Three protons and four neutrons in the 0g9/2 shell with a delta force: bounds on the lowest I = 17/2, T = 1/2 level

Three protons and four neutrons occupy one j = 9/2 orbit, a finite basis of 20 states, as in the simplest model of ⁸⁷Tc on a ⁸⁰Zr core. In MeV,
H = −2 n₀ − 1.03 n₁ − 0.48 n₂ − 0.45 n₃ − 0.25 n₄ − 0.36 n₅ − 0.15 n₆ − 0.4 n₇ − 0.08 n₈ − 0.73 n₉,
where n_J counts the pairs of angular momentum J = 0, …, 9 (isospin 1 for even J, 0 for odd). The pair energies are those of an attractive contact force, scaled and rounded. Bound E, the lowest of the 67 levels with total spin I = 17/2 and isospin T = 1/2.

Bounds are rounded outwards (lower ones down, upper ones up), and the certificate's collected terms down. Gaps and percentages come from the printed numbers.

⟨H⟩ depends only on the mean n_J ≥ 0, so minimizing it under any conditions that every state obeys bounds E from below. There are 7·6/2 = 21 pairs, so E ≥ 21·(−2) = −42. Written as a sum over pairs, T² fixes Y = n₀ + n₂ + n₄ + n₆ + n₈ at T(T + 1)/2 + 3·7·5/8 = 27/2. Likewise I² fixes X = 2 n₁ + 6 n₂ + 12 n₃ + 20 n₄ + 30 n₅ + 42 n₆ + 56 n₇ + 72 n₈ + 90 n₉ at I(I + 1) + 7·5·j(j + 1) = 323/4 + 3465/4 = 947. These sum rules give −25.23, at n₀ = 175/18, n₈ = 34/9 and n₉ = 15/2.

The square of the rank-k multipole operator (k = 2, …, 9) can't be negative. Recoupled into pairs, it is G_k = 7 + 2 Σ R_k(J) n_J ≥ 0, with R_k(J) = −10(−1)^J{9/2 9/2 J; 9/2 9/2 k} (a 6j symbol). The isovector one (k ≥ 1) is G′_k = 21 + 2 (Σ_(J even) − 3 Σ_(J odd)) R_k(J) n_J ≥ 0. The SO(5) quasi-spin Casimir gives n₀ = [(7 − v)(19 − v)/4 + t(t + 1) − 3/4]/10 at seniority v and reduced isospin t. State counting allows (v, t) = (3, 3/2), (3, 1/2), (5, 3/2), (5, 1/2) and (7, 1/2), with n₀ = 19/10, 8/5, 1, 7/10 and 0, so n₀ ≤ 19/10.

Of these 18 inequalities the minimum violates eight. Each step imposes the violated one that raises the bound most. Only the closest runners-up are named, and bounds come from the unrounded minima.
1. Imposing n₀ ≤ 19/10 gives E ≥ −13.62, at n₀ = 19/10, n₂ = 128/15, n₈ = 46/15 and n₉ = 15/2. In its place, G₅ (which was −14) would give −17.67, G₉ (which was −12) would give −18.98 and G₇ (which was −13) would give −19.13.
2. G′₁ = 21 − (198 n₀ − 570 n₁ + 174 n₂ − 450 n₃ + 118 n₄ − 234 n₅ + 30 n₆ + 78 n₇ − 90 n₈ + 486 n₉)/99 is −31.8 there. Imposing G′₁ ≥ 0 gives E ≥ −13.10, at n₀ = 19/10, n₁ ≈ 2.24, n₂ ≈ 5.55, n₈ ≈ 6.05 and n₉ ≈ 5.26. In its place, G₉ (which was −6.1) would give −13.16, G′₃ (which was −5.0) would give −13.43 and G₃ (which was −1.3) would give −13.50.
3. G₃ = 7 − (6006 n₀ + 4550 n₁ + 2093 n₂ − 555 n₃ − 2429 n₄ − 2709 n₅ − 1120 n₆ + 1568 n₇ + 2940 n₈ − 1764 n₉)/3003 is −6.9 there. Imposing G₃ ≥ 0 gives E ≥ −12.47, at n₀ = 19/10, n₁ ≈ 2.24, n₂ ≈ 2.99, n₆ ≈ 5.63, n₈ ≈ 2.98 and n₉ ≈ 5.26.
4. G′₂ = 21 + (66 n₀ − 174 n₁ + 43 n₂ − 69 n₃ + n₄ + 57 n₅ − 32 n₆ + 96 n₇ − 12 n₈ − 108 n₉)/33 is −6.87 there. Imposing G′₂ ≥ 0 gives E ≥ −12.28, at n₀ = 19/10, n₁ ≈ 1.94, n₂ ≈ 2.47, n₄ ≈ 3.91, n₅ ≈ 0.438, n₈ ≈ 5.22 and n₉ ≈ 5.12.
Now all 18 hold. For a certificate, subtract the conditions with rounded multipliers, collect terms, and give all 21 pairs the lowest coefficient:
H ≥ H − 1.347 (19/10 − n₀) − 0.05484 G′₁ − 0.1255 G₃ − 0.05581 G′₂ − 0.4693 (Y − 27/2) − 0.00579 (X − 947)
≥ 6.0572 − 0.8733 n₀ − 0.8730 n₁ − 0.8730 n₂ − 0.6753 n₃ − 0.8730 n₄ − 0.8730 n₅ − 0.8386 n₆ − 0.7779 n₇ − 0.8729 n₈ − 0.8730 n₉
≥ 6.0572 − 21·0.8733 ≥ −12.29. The unrounded certificate, which isn't printed, proves the stronger −12.28.
Leaving out one group at a time, the linear program falls to −13.32 without seniority, to −13.10 without the odd-rank G_k and to −12.86 without the G′_k, and can spare the even-rank G_k.

Trial states in this sector bound E from above. One of greatest G₂, with n_J ≈ 0.72, 0.70, 3.27, 1.15, 2.89, 0.78, 1.85, 0.85, 4.77, 4.02, gives E ≤ −9.18. The best I = 17/2, T = 1/2 vector in 679 determinants (40 ms), with n_J ≈ 1.73, 0.65, 1.47, 0.78, 2.56, 1.15, 3.24, 1.79, 4.50, 3.12, gives E ≤ −10.08. The best vector's excess of 2.21 MeV over −12.29 comes from the certificate's terms (multiplier times value in the unrounded state), led by 0.05581·13.6 for G′₂ (34%), 0.05484·8.29 for G′₁ (21%), 0.1255·2.48 for G₃ (14%), 1.347·0.172 for (19/10 − n₀) (10%) and 0.0954·1.79 for n₇ (8%).

For O of the form a†a†a† (T1) or a†a†a (T2), the three-body terms of O†O + OO† ≥ 0 cancel, which leaves 49 matrix conditions on the n_J, of size ≤ 10. Step 4 violates 17, above all T2 at rank 5/2 and isospin 1/2. That one implies −15 n₀ − 65 n₁ + 55 n₂ + 6 n₃ + 17 n₄ + 36 n₅ + 6 n₆ + 114 n₇ − 13 n₈ − 27 n₉ ≥ 0, where step 4 has −143, and this cut alone gives −11.98. With all 49, a minimum (uncertified) has n_J ≈ 1.90, 1.31, 2.17, 0.35, 2.63, 0.67, 2.22, 0.98, 4.58, 4.19.
conditions | E ≥ | gap | time
sum rules | −25.23 | 507% | <1 ms
linear program | −12.28 | 74% | 3 ms
+ T1 | −12.28 | 74% | 40 ms
+ T2 | −11.40 | 44% | 70 ms
Gaps to the upper bound are shares of the 2.99 MeV of binding below −7.09, the mean energy of all T = 1/2 states. So −11.40 ≤ E ≤ −10.08 MeV, with the lower bound from the T2 row, whose own certificate isn't printed.

Adding ⟨H⟩ ≤ −10.08 and extremizing each n_J encloses its mean in the true lowest state.
J | linear program | + T1, T2
0 | 0.27 to 1.90 | 0.92 to 1.90
1 | 0.00 to 2.89 | 0.00 to 1.96
2 | 0.00 to 6.13 | 0.00 to 4.07
3 | 0.00 to 4.17 | 0.00 to 2.74
4 | 0.00 to 8.30 | 0.00 to 6.71
5 | 0.00 to 3.41 | 0.00 to 2.19
6 | 0.00 to 11.24 | 0.00 to 8.84
7 | 0.00 to 5.05 | 0.29 to 3.80
8 | 0.00 to 7.80 | 1.49 to 6.16
9 | 1.75 to 5.18 | 2.18 to 4.37
An average state of this isospin has n₀ = 0.3, so the lowest one has at least 3.0 times as many J = 0 pairs.